Bounds on the lowest ²Σ⁺ and ⁴Σ⁺ levels of BeH₃⁴⁺ (line, R = 2.5 bohr)

Three electrons move in the continuum around fixed nuclei: Be, H(1), H(2) and H(3) lie on a line in that order, with spacing R, where R = 2.5. In atomic units Ĥ = h₁ + h₂ + h₃ + 1/r₁₂ + 1/r₁₃ + 1/r₂₃, with h = −∇²/2 − 4/r_Be − 1/r_H(1) − 1/r_H(2) − 1/r_H(3). Energies omit the nuclear repulsion, 2·1/2.5 + 4/2.5 + 1/5 + 4/5 + 4/7.5 ≈ 3.933. The point group is C∞v, of whose rotations about the z axis only multiples of 45° are used to sort the states. In each of the sectors ²Σ⁺ (totally symmetric) and ⁴Σ⁺, the levels are E₀ ≤ E₁ ≤ …, with each multiplet counted once. Enclose E₀.

Bounds are rounded outwards (lower ones and ρ down, upper ones up). Percentage gaps come from the printed numbers.

The simplest bound unites the centres. With the hydrogen-like g_A = −∇²/2 − 7/r_A, h = (4/7)g_Be + (1/7)g_H(1) + (1/7)g_H(2) + (1/7)g_H(3), so dropping the repulsion and filling each g's shells gives at least −55.125 for doublets (1s² 2s) and −36.75 for quartets (1s 2s 2p). The states of h below −1.02 are counted by the eigenvalues above 1 of its Birman–Schwinger kernel. Expanding that in 2600 Sturmians, with a bound on the rest, shows that eigenvalue number 30 is at most 0.99, so there are only 29: 11×σ + 6×π + 2×δ + φ. Gaussian orbitals |i⟩ approximate those, and 7×σ + 3×π + δ more allow for correlation. Bounds on their residuals prove h ≥ Σ eᵢ|i⟩⟨i| − 1.02(1 − P), where P projects on all 44. These are the main ones used below, with their radius about the centre of charge, their mean inverse distance from each kind of centre (which shows where they sit) and their e:

orbital | √⟨r²⟩ | ⟨1/r_Be⟩ | ⟨1/r_H(1)⟩ | ⟨1/r_H(2)⟩ | ⟨1/r_H(3)⟩ | e
1σ | 2.18 | 4.00 | 0.40 | 0.20 | 0.13 | −8.739
2σ | 1.61 | 0.85 | 0.75 | 0.27 | 0.16 | −3.009
1π | 2.44 | 1.00 | 0.39 | 0.20 | 0.13 | −2.718
3σ | 3.10 | 1.02 | 0.31 | 0.18 | 0.12 | −2.602
4σ | 1.9 | 0.53 | 0.95 | 0.50 | 0.22 | −2.335
5σ | 3.2 | 0.29 | 0.53 | 0.95 | 0.42 | −1.986
1δ | 3.1 | 0.47 | 0.35 | 0.20 | 0.14 | −1.538
1φ | 4.1 | 0.29 | 0.27 | 0.19 | 0.14 | −1.045

Without repulsion a configuration has its bare energy, the sum of its e. Bazley's projection restores part of the repulsion: by Cauchy–Schwarz, 1/r₁₂ is at least the operator that is (Q r₁₂ Q)⁻¹ on a set Q of orbital pairs and 0 elsewhere. One use of it is to split Ĥ into pairs, as half the sum of hᵢ + hⱼ + 2/rᵢⱼ. Each term is then above −10.645 (³Σ⁺) as a triplet and −13.289 (¹Σ⁺) as a singlet. That gives (3/4)(−10.645 − 13.289) ≥ −17.951 for doublets, which have on average 3/2 pairs of each kind, and (3/2)(−10.645) ≥ −15.968 for quartets, whose three pairs are all triplets. With the three projected repulsions kept together, a state with an electron outside P is only known to lie above the other two electrons' bound plus that electron's −1.02. That is a ceiling on the bounds, at −15.282 − 1.02 = −16.302 for doublets and −11.114 − 1.02 = −12.134 for quartets. With all pairs in Q, the sectors with the lowest bounds are:

sector | lowest configuration | bare | configurations | E₀ ≥
²Σ⁺ | (1σ)² 2σ | −8.739 − 8.739 − 3.009 = −20.487 | 3876 | −17.183
²Π | (1σ)² 1π | −8.739 − 8.739 − 2.718 = −20.196 | 5013 | −16.535
²Δ | (1σ)² 1δ | −8.739 − 8.739 − 1.538 = −19.016 | 3407 | ceiling
²Φ | (1σ)² 1φ | −8.739 − 8.739 − 1.045 = −18.523 | 2077 | ceiling
⁴Σ⁺ | 1σ 2σ 3σ | −8.739 − 3.009 − 2.602 = −14.350 | 1653 | −12.729
⁴Π | 1σ 2σ 1π | −8.739 − 3.009 − 2.718 = −14.466 | 2373 | −12.605
⁴Σ⁻ | 1σ (1π)² | −8.739 − 2.718 − 2.718 = −14.175 | 1071 | ceiling
⁴Δ | 1σ 2σ 1δ | −8.739 − 3.009 − 1.538 = −13.286 | 1579 | ceiling
⁴Φ | 1σ 1π 1δ | −8.739 − 2.718 − 1.538 = −12.995 | 957 | ceiling

The next bare energies in ²Σ⁺ are (1σ)² 3σ at −20.080, (1σ)² 4σ at −19.813 and (1σ)² 5σ at −19.464. The next bare energies in ⁴Σ⁺ are 1σ 2σ 4σ at −14.083, 1σ 2σ 5σ at −13.734 and 1σ 3σ 4σ at −13.676. With Q limited to pairs of the lowest orbitals (170 s in all), the ceiling and the first two levels' bounds are:

orbitals | ²Σ⁺ ceiling | E₀ ≥ | E₁ ≥ | ⁴Σ⁺ ceiling | E₀ ≥ | E₁ ≥
2 | −16.653 | −18.236 | −17.969 | −12.478 | −13.753 | −13.678
4 | −16.650 | −18.233 | −17.966 | −12.362 | −13.753 | −13.678
5 | −16.620 | −17.936 | −17.587 | −12.169 | −13.485 | −13.136
7 | −16.611 | −17.507 | −17.233 | −12.161 | −12.778 | −12.747
11 | −16.605 | −17.497 | −17.226 | −12.155 | −12.768 | −12.676
18 | −16.597 | −17.489 | −17.218 | −12.154 | −12.766 | −12.664
29 | −16.593 | −17.484 | −17.213 | −12.152 | −12.760 | −12.662
36 | −16.542 | −17.430 | −17.160 | −12.144 | −12.746 | −12.637
44 | −16.302 | −17.183 | −16.914 | −12.134 | −12.729 | −12.611

For a normalized ψ of K symmetrized correlated Gaussians, λ = ⟨Ĥ⟩ is an upper bound and r = (Ĥ − λ)ψ is the residual. If λ < ρ ≤ E₁, then (Ĥ − E₀)(Ĥ − ρ) ≥ 0, which gives Temple's E₀ ≥ λ − ‖r‖²/(ρ − λ). Even with half its kinetic energy, h is certified to stay above −19.7. So with T the electrons' kinetic energy and any s > 0, Ĥ + c ≥ (T + s)/2 for c = 59.1 + s/2. Dividing the product by Ĥ + c discounts the residual's short wavelengths, and gives the weighted bound E₀ ≥ λ − μ(ρ + c)/(ρ − λ) for a certified μ ≥ 2⟨r|(T + s)⁻¹|r⟩. Both norms are rounded up far enough to cover the rounding of λ.

²Σ⁺ has ρ = −16.914, s = 20 and c = 69.1:

K | λ | ‖r‖² | μ | Temple's bound | weighted bound | seconds
4 | −16.841 | 75.4 | 0.177 | no bound | no bound | 0.4
8 | −16.943 | 44.1 | 0.0660 | −1537.7 | −135.712 | 0.9
16 | −16.987 | 31.6 | 0.0337 | −449.9 | −41.079 | 1.8
32 | −17.009 | 21.0 | 0.0159 | −238.1 | −25.744 | 4.8
64 | −17.017 | 13.4 | 0.00431 | −147.2 | −19.201 | 18
128 | −17.019 | 6.97 | 0.000988 | −83.4 | −17.511 | 63
256 | −17.0199 | 3.80 | 0.000158 | −53.0 | −17.0978 | 250

In the last row ρ − λ = 0.1059, so the weighted bound subtracts 0.000158·52.186/0.1059 ≤ 0.0779.

⁴Σ⁺ has ρ = −12.611, s = 20 and c = 69.1:

K | λ | ‖r‖² | μ | Temple's bound | weighted bound | seconds
4 | −12.514 | 53.7 | 0.146 | no bound | no bound | 0.6
8 | −12.595 | 35.2 | 0.0658 | no bound | no bound | 1.0
16 | −12.654 | 29.4 | 0.0502 | −696.4 | −78.602 | 2.3
32 | −12.691 | 19.1 | 0.0219 | −251.5 | −28.155 | 6.8
64 | −12.706 | 13.8 | 0.0102 | −158.0 | −18.772 | 19
128 | −12.712 | 7.63 | 0.00304 | −88.3 | −14.413 | 64
256 | −12.713 | 4.02 | 0.000777 | −52.2 | −13.144 | 240

In the last row ρ − λ = 0.102, so the weighted bound subtracts 0.000777·56.489/0.102 ≤ 0.431.

Here are the lower bounds together. In brackets is each one's gap to the best upper bound, relative to the ionization energy (the ion's ground energy, from a separate trial function, less this level's upper bound: −15.124 + 17.019 = 1.895 for ²Σ⁺) and the mean electron repulsion (1.134 for ⁴Σ⁺).

method | ²Σ⁺ | ⁴Σ⁺
united centres | −55.125 (2011%) | −36.75 (2120%)
bare | −20.487 (183%) | −14.350 (144%)
pairs | −17.951 (49%) | −15.968 (287%)
Bazley, 44 orbitals | −17.183 (8.6%) | −12.729 (1.4%)
Temple | −53.0 (1899%) | −52.2 (3482%)
weighted | −17.0978 (4.1%) | −13.144 (38%)
E₀ ∈ | [−17.0978, −17.0199] | [−12.729, −12.713]

⁴Σ⁺ − ²Σ⁺ is in [4.2909, 4.3848], and the first row whose bound on ⁴Σ⁺ proves that order is "bare". Adding at least 3.933 for the centres puts ²Σ⁺ above −13.165, at least 0.932 above separated ground-state Be²⁺ + H + H⁺ + H⁺ (at most −(4 − 5/16)² − 1/2 ≤ −14.097, by a screened 1s² trial function). Adding at least 3.933 for the centres puts ⁴Σ⁺ above −8.796, at least 0.204 above separated ground-state Be³⁺ + H + H + H⁺ (−8 − 1/2 − 1/2 = −9). The lowest doublet is ²Σ⁺, as the same methods give ²Π ≥ −16.535 and at least −16.302 in every other sector. The lowest quartet is ⁴Σ⁺, as the same methods give ⁴Π ≥ −12.605 and at least −12.134 in every other sector. The last trial functions have these means, which are not bounds (Σ runs over the electrons or their pairs, and equivalent centres are averaged):

state | kinetic energy | r₁₂ | Σ1/rᵢⱼ | Σ1/r_Be | Σ1/r_H(1) | Σ1/r_H(2) | Σ1/r_H(3)
²Σ⁺ | 14.310 | 2.22 | 2.975 | 7.777 | 1.811 | 0.899 | 0.490
⁴Σ⁺ | 9.720 | 3.60 | 1.134 | 4.931 | 1.692 | 1.426 | 0.728